Sums of squares for the gap of a 5-state chain with a matrix-product ground state

On an infinite chain with the states |0⟩, |1⟩, |2⟩, |3⟩, |4⟩, Ω has amplitudes ⋯A(s₁)A(s₂)⋯, where
A(0) = [[0,0,1], [0,0,1], [0,1,0]]
A(1) = [[0,0,0], [0,2,0], [0,0,2]]
A(2) = [[0,0,2], [0,0,1], [2,−1,0]]
A(3) = [[1,−1,0], [−1,2,0], [0,0,−1]]
A(4) = [[0,0,1], [0,0,1], [−1,−1,0]]
In H = Σhᵢ, each h = 3P₁ + 2P₂ acts on 2 adjacent sites. The P's project on the spans of these vectors:
P₁: |00⟩ − |04⟩ − |40⟩ + |44⟩; 2|00⟩ + |02⟩ + |04⟩ + |40⟩ + |44⟩; |11⟩ − 2|20⟩ − |31⟩ + 2|40⟩; |00⟩ + |02⟩ − |11⟩ − 2|13⟩ − |22⟩ − |24⟩ + |31⟩ + |33⟩ − |42⟩; |00⟩ − |02⟩ − 2|13⟩ + |20⟩ + |24⟩ + |33⟩ + 2|40⟩ + |42⟩; 2|00⟩ − |11⟩ − |13⟩ − |22⟩ + |24⟩ + |33⟩ + |42⟩ − 2|44⟩; |00⟩ − 2|02⟩ + |04⟩ − |20⟩ + 2|22⟩ − |24⟩ + |31⟩ − |33⟩ + |40⟩ − |42⟩ + |44⟩; |04⟩ + |11⟩ − |13⟩ − |20⟩ − 2|22⟩ − |24⟩ − |31⟩ + |33⟩ − |40⟩ + 2|42⟩ − |44⟩
P₂: |01⟩ − |10⟩ − |21⟩ + |41⟩; |03⟩ + |12⟩ + |32⟩ − |34⟩; |01⟩ + 2|43⟩; |03⟩ − |10⟩ + |12⟩ − |23⟩ + |30⟩ + |43⟩; |01⟩ − |03⟩ − |12⟩ + |23⟩ + |30⟩ − |41⟩ − |43⟩; |01⟩ − |10⟩ + |14⟩ + |23⟩ − |30⟩ + |32⟩ + |34⟩ − |41⟩ − |43⟩; |01⟩ − |10⟩ + |12⟩ + |14⟩ − |23⟩ − |30⟩ − |32⟩ − |34⟩ − |41⟩ + |43⟩; 2|03⟩ − |12⟩ + |21⟩ + |23⟩ + |30⟩ − |32⟩ + |34⟩ − |43⟩
Bound the bulk gap Δ.

All bounds are rounded outwards (lower ones down, upper ones up). The percentage width comes from the printed bounds, as does the factor after “at least”, which is rounded down.

The entries of A(s₁)A(s₂) give the 2-site states that occur in Ω:
(1,1): 2|02⟩ − |04⟩ + 4|22⟩ − 2|24⟩ + 2|33⟩ + 2|42⟩ − |44⟩
(1,2): |00⟩ − |02⟩ − |04⟩ + 2|20⟩ − 2|22⟩ − 2|24⟩ − 2|31⟩ − 3|33⟩ + |40⟩ − |42⟩ − |44⟩
(1,3): 2|01⟩ − |03⟩ + 4|21⟩ − 2|23⟩ + |32⟩ + 2|41⟩ − |43⟩
(2,1): 2|02⟩ − |04⟩ − 2|13⟩ + 2|22⟩ − |24⟩ − 3|33⟩ + 2|42⟩ − |44⟩
(2,2): |00⟩ − |02⟩ − |04⟩ + 4|11⟩ + 4|13⟩ + |20⟩ − |22⟩ − |24⟩ + 4|31⟩ + 5|33⟩ + |40⟩ − |42⟩ − |44⟩
(2,3): 2|01⟩ − |03⟩ + 2|10⟩ + 2|12⟩ + 2|14⟩ + 2|21⟩ − |23⟩ + |30⟩ + |34⟩ + 2|41⟩ − |43⟩
(3,1): −|03⟩ + 4|12⟩ − 2|14⟩ + 3|23⟩ − 2|32⟩ + |34⟩
(3,2): 2|01⟩ + 2|03⟩ + 2|10⟩ − 2|12⟩ − 2|14⟩ − 2|21⟩ − 4|23⟩ − |30⟩ + |32⟩ + |34⟩ − 2|41⟩ − |43⟩
(3,3): |00⟩ + |02⟩ + |04⟩ + 4|11⟩ − 2|13⟩ + |20⟩ + 3|22⟩ + |24⟩ − 2|31⟩ + |33⟩ − 2|40⟩ − 3|42⟩ − 2|44⟩
They span 9 of 25 dimensions. Products of length 2 span all 3×3 matrices and 3 sites have exactly 9 zero-energy states. So on any longer stretch those differ only by their end indices, and Ω is the infinite chain's only one.

The transfer map E(X) = ΣA(s)XA(s)ᵀ is [[1,−1,−1,1,6], [−1,2,1,−2,4], [−1,1,2,−2,4], [1,−2,−2,8,3], [5,−1,−1,3,5]] on X₁₁,X₁₂,X₂₁,X₂₂,X₃₃ and [[−1,1,3,−2], [1,2,1,−1], [3,−2,−1,1], [1,−1,1,2]] on X₁₃,X₂₃,X₃₁,X₃₂. From (x + 4)(x − 1)(x − 3)(x − 11)(x² − 3x + 4)(x³ − 6x² − 13x + 57) = 0 its top eigenvalue is λ = 11, with left eigenvector L = [[42,−39,0], [−39,112,0], [0,0,46]] and right R = [[4,1,0], [1,6,0], [0,0,6]]. The next in modulus is 6.67, so the correlation length is 2.00.

One site has density matrix [[366,0,145,0,67], [0,1896,0,1151,0], [145,0,786,0,168], [0,1151,0,2157,0], [67,0,168,0,504]]/5709. A single mode Σₓe^(ikx)(Oₓ − ⟨O⟩)Ω is orthogonal to Ω, so Δ is at most its energy f/S, where f and S are the Fourier sums over all x of ⟨O₀†HOₓ⟩ and of the connected Cₓ = ⟨O₀†Oₓ⟩. Cₓ and S come from unrounded values. The 9 best distinct bounds from the |s⟩⟨t|, with k the best multiple of π/2 or π/3 for each O:
O | ⟨O⟩ | C₀, C₁, C₂ | f | k | S | Δ ≤
|1⟩⟨0| | 0 | 122/1903, 0.0227, 0.00413 | 0.1341 + 0.05888 cos k | 0 | 0.1185 | 1.63
|1⟩⟨2| | 0 | 262/1903, 0.0124, 0.00835 | 0.351 + 0.0411 cos k | 0 | 0.178 | 2.21
|1⟩⟨3| | 0.202 | 0.337, 0.0603, 0.0415 | 0.797 − 0.119 cos k | 0 | 0.672 | 1.01
|1⟩⟨4| | 0 | 168/1903, 0.0242, 0.00728 | 0.163 + 0.0435 cos k | 0 | 0.157 | 1.32
|2⟩⟨2| | 0.138 | 0.119, 0.0186, 0.00755 | 0.290 + 0.0138 cos k | 0 | 0.191 | 1.60
|2⟩⟨4| | 56/1903 | 0.0874, −0.00935, 0.00400 | 0.222 − 0.00901 cos k | π | 0.117 | 1.98
|3⟩⟨1| | 0.202 | 0.291, 0.0603, 0.0415 | 0.6495 − 0.06775 cos k | 0 | 0.6261 | 0.930
|3⟩⟨3| | 0.378 | 0.235, 0.0769, 0.0442 | 0.441 − 0.0750 cos k | 0 | 0.605 | 0.605
|4⟩⟨4| | 0.0883 | 0.0805, 0.00826, 0.00528 | 0.258 + 0.0171 cos k | 0 | 0.122 | 2.26
Optimizing a plane wave of one tensor B that replaces the A's on 1, 2, 3 sites (36, 180, 900 parameters, 6 s) gives Δ ≤ 0.0994, 0.0849, 0.0835 at k = 0.

Lower bounds. Let εₘ be the least nonzero level of m consecutive terms with open ends. Terms more than 1 apart commute, so their products are ≥ 0, and ‖h‖ ≤ 3. Squaring the block and adding its translates, as Knabe did, then gives Δ ≥ (mεₘ − 3)/(m − 1), which no length below makes positive. More flexibly, a semidefinite program makes Σᵢⱼhᵢhⱼ/(m − |i − j|) − γΣhᵢ/m + Y⊗1 − 1⊗Y ≥ 0 on the block, where Y acts on the excited states of m − 1 terms, within each class of strings that they connect. Over all translates Y cancels and only distant products are missing, so H² ≥ γH and Δ ≥ γ.
m | largest matrix | εₘ ≥ | unknowns in Y | γ | seconds
2 | 63 | 0.1920 | 72 | fails (≈ −1.0) | 0.09
3 | 313 | 0.2074 | 3423 | 0.0422 | 18

What mattered at m = 3. Each version of that inequality is limited by a worst block state (uncertified), whose products at distance 0, 1, … add up to about the best γ, in units of its energy. With Y = 0 it has 22, 54, 24% of its energy on successive terms, whereas Y forces equal shares.
version | % of its energy in the leading parts of h | products by distance | γ
Y = 0 | P₂: 60, P₁: 40 | 2.395, −3.270, 0.093 | none
no products beyond distance 1 | P₂: 59, P₁: 41 | 2.409, −2.827 | none
full | P₂: 65, P₁: 35 | 2.3539, −2.4879, 0.1762 | 0.0422
The best trial state puts 35, 65% of its energy in P₁, P₂.

So 0.0422 ≤ Δ ≤ 0.0835, a width of 49% of the upper bound. The level ε₃ exceeds Δ by a factor of at least 2.4. A ring of 6 sites has gap 0.0782 (uncertified).